Heisenberg chain of six spins with a staggered mode

With Pauli matrices X, Y, Z, and no cut-off on the quanta, whose energy is the unit,
H = h + a†a + gV(a + a†), g = 0.2,
h = 0.5(X₁ + X₂ + X₃ + X₄ + X₅ + X₆) + 0.5(X₁X₂ + Y₁Y₂ + Z₁Z₂ + X₂X₃ + Y₂Y₃ + Z₂Z₃ + X₃X₄ + Y₃Y₄ + Z₃Z₄ + X₄X₅ + Y₄Y₅ + Z₄Z₅ + X₅X₆ + Y₅Y₆ + Z₅Z₆),
V = Z₁ − Z₂ + Z₃ − Z₄ + Z₅ − Z₆.
Enclose the lowest energy E.

Bounds are rounded outwards (lower ones down, upper ones up). Gaps come from the printed numbers.

h has the lowest level −5.004. With |A|² = A†A, dropping |a + gV|² leaves h − 0.04V² ≥ −5.790, where
V² = 6 − 2(Z₁Z₂ − Z₁Z₃ + Z₁Z₄ − Z₁Z₅ + Z₁Z₆ + Z₂Z₃ − Z₂Z₄ + Z₂Z₅ − Z₂Z₆ + Z₃Z₄ − Z₃Z₅ + Z₃Z₆ + Z₄Z₅ − Z₄Z₆ + Z₅Z₆).
The bound ignores the commutators
C = [h, V] = −i(Y₁ − Y₂ + Y₃ − Y₄ + Y₅ − Y₆) + 2i(X₁Y₂ − Y₁X₂ − X₂Y₃ + Y₂X₃ + X₃Y₄ − Y₃X₄ − X₄Y₅ + Y₄X₅ + X₅Y₆ − Y₅X₆),
D = [V, C] = −2(X₁ + X₂ + X₃ + X₄ + X₅ + X₆) − 8(X₁X₂ + Y₁Y₂ + X₂X₃ + Y₂Y₃ + X₃X₄ + Y₃Y₄ + X₄X₅ + Y₄Y₅ + X₅X₆ + Y₅Y₆),
C†C = 46 + 4(X₁ + X₆) + 8(X₂ + X₃ + X₄ + X₅) − 2(Y₁Y₂ + Y₁Y₄ − Y₁Y₅ + Y₁Y₆ + Y₂Y₃ + Y₂Y₅ − Y₂Y₆ + Y₃Y₄ + Y₃Y₆ + Y₄Y₅ + Y₅Y₆) − 8(Z₁Z₂ − X₁X₃ + Z₂Z₃ − X₂X₄ + Z₃Z₄ − X₃X₅ + Z₄Z₅ − X₄X₆ + Z₅Z₆) + 10(Y₁Y₃ + Y₂Y₄ + Y₃Y₅ + Y₄Y₆) − 4(X₁Y₂Y₃ + Y₁Y₂X₃ − X₁Y₂Y₄ + Y₁X₂Y₄ + X₁Y₂Y₅ − Y₁X₂Y₅ − X₁Y₂Y₆ + Y₁X₂Y₆ + Y₁X₃Y₄ − Y₁Y₃X₄ − Y₁X₄Y₅ + Y₁Y₄X₅ + Y₁X₅Y₆ − Y₁Y₅X₆ + X₂Y₃Y₄ + Y₂Y₃X₄ − X₂Y₃Y₅ + Y₂X₃Y₅ + X₂Y₃Y₆ − Y₂X₃Y₆ + Y₂X₄Y₅ − Y₂Y₄X₅ − Y₂X₅Y₆ + Y₂Y₅X₆ + X₃Y₄Y₅ + Y₃Y₄X₅ − X₃Y₄Y₆ + Y₃X₄Y₆ + Y₃X₅Y₆ − Y₃Y₅X₆ + X₄Y₅Y₆ + Y₄Y₅X₆) + 8(Y₁X₂Y₃ + Y₂X₃Y₄ + Y₃X₄Y₅ + Y₄X₅Y₆) + 8(X₁Y₂X₃Y₄ − X₁Y₂Y₃X₄ − Y₁X₂X₃Y₄ + Y₁X₂Y₃X₄ − X₁Y₂X₄Y₅ + X₁Y₂Y₄X₅ + Y₁X₂X₄Y₅ − Y₁X₂Y₄X₅ + X₁Y₂X₅Y₆ − X₁Y₂Y₅X₆ − Y₁X₂X₅Y₆ + Y₁X₂Y₅X₆ + X₂Y₃X₄Y₅ − X₂Y₃Y₄X₅ − Y₂X₃X₄Y₅ + Y₂X₃Y₄X₅ − X₂Y₃X₅Y₆ + X₂Y₃Y₅X₆ + Y₂X₃X₅Y₆ − Y₂X₃Y₅X₆ + X₃Y₄X₅Y₆ − X₃Y₄Y₅X₆ − Y₃X₄X₅Y₆ + Y₃X₄Y₅X₆).

Eigenstates have ⟨[H, Va]⟩ = ⟨(C − V)a − gV²⟩ = 0. Adding cg times this and its adjoint turns the square into |a + g(1 − c)V − gcC|², and leaves h − g²[(1 + c²)V² − c(1 − c)D + c²C†C]. Its lowest level, a lower bound on E for any c, is at least −5.712 at c = 0.05, −5.664 at 0.1, −5.649 at 0.15, −5.663 at 0.2 and −5.706 at 0.25 (near the best of eleven values tried, 20 ms in all). For c = 0.15 the operator is
h − 0.0409V² + 0.0051D − 0.0009C†C.

The adiabatic bound works with the coordinate q = (a + a†)/2 instead. The zero-point energy of an oscillator of frequency κ gives a†a ≥ (1 − κ²)q² − (1 − κ)/2, and what is left can be minimized at each q. The lowest level of h + 0.4qV is concave in q, so it lies above its chords, and its slope is at most 2.4 in size. At q = 0, ±0.2, …, ±1.4 it is at least −5.004, −5.228, −5.505, −5.817, −6.157, −6.516, −6.893, −7.282. With κ = 0.25 the worst piece is −4.721 − 1.795q + 0.9375q² − 0.375, at q ≈ 0.957, so E ≥ −5.956. A finer and wider grid gives −5.954 at κ = 0.25, and a coherent state at q = 0.9 gives E ≤ −5.523.

Ritz gives −5.341 with 1 quantum, −5.488 with 2, −5.5706 with 4 and −5.5785445 with 8. From below, E ≥ x if every 64×64 pivot Fₙ = h + n − x − (n + 1)g²VFₙ₊₁⁻¹V is positive, where a completed square shows Fₙ ≥ n/2 for large n. With that and Ritz at 19 quanta, E is in [−5.5785528, −5.5785527] (0.1 s). Relative to the shift from h's level (≈ 0.575) the gaps are 37% (square), 12% (commutator) and 65% (adiabatic).

uncertified means | h | V² | D | C†C
lowest level at c = 0 | −4.87 | 23.08 | 46.45 | 72.94
at c = 0.15 | −4.83 | 23.33 | 37.29 | 63.87
Ritz state, with ⟨a†a⟩ ≈ 0.75 | −4.74 | 24.18 | 37.70 | 72.62

As g varies, with the lower bounds on the left:
g | square | commutator (c) | adiabatic (κ) | E | coherent state
0.05 | −5.045 | −5.035 (0.2) | −5.141 (0.85) | [−5.029, −5.028] | −5.013
0.1 | −5.173 | −5.134 (0.2) | −5.329 (0.65) | [−5.110, −5.109] | −5.074
0.15 | −5.408 | −5.325 (0.15) | −5.583 (0.45) | [−5.275, −5.274] | −5.220
0.2 | −5.790 | −5.649 (0.15) | −5.954 (0.25) | [−5.579, −5.578] | −5.523
0.3 | −7.093 | −6.908 (0.1) | −7.276 (0.1) | [−6.831, −6.830] | −6.798
0.4 | −9.230 | −9.077 (0.1) | −9.476 (0.05) | [−9.004, −9.003] | −8.987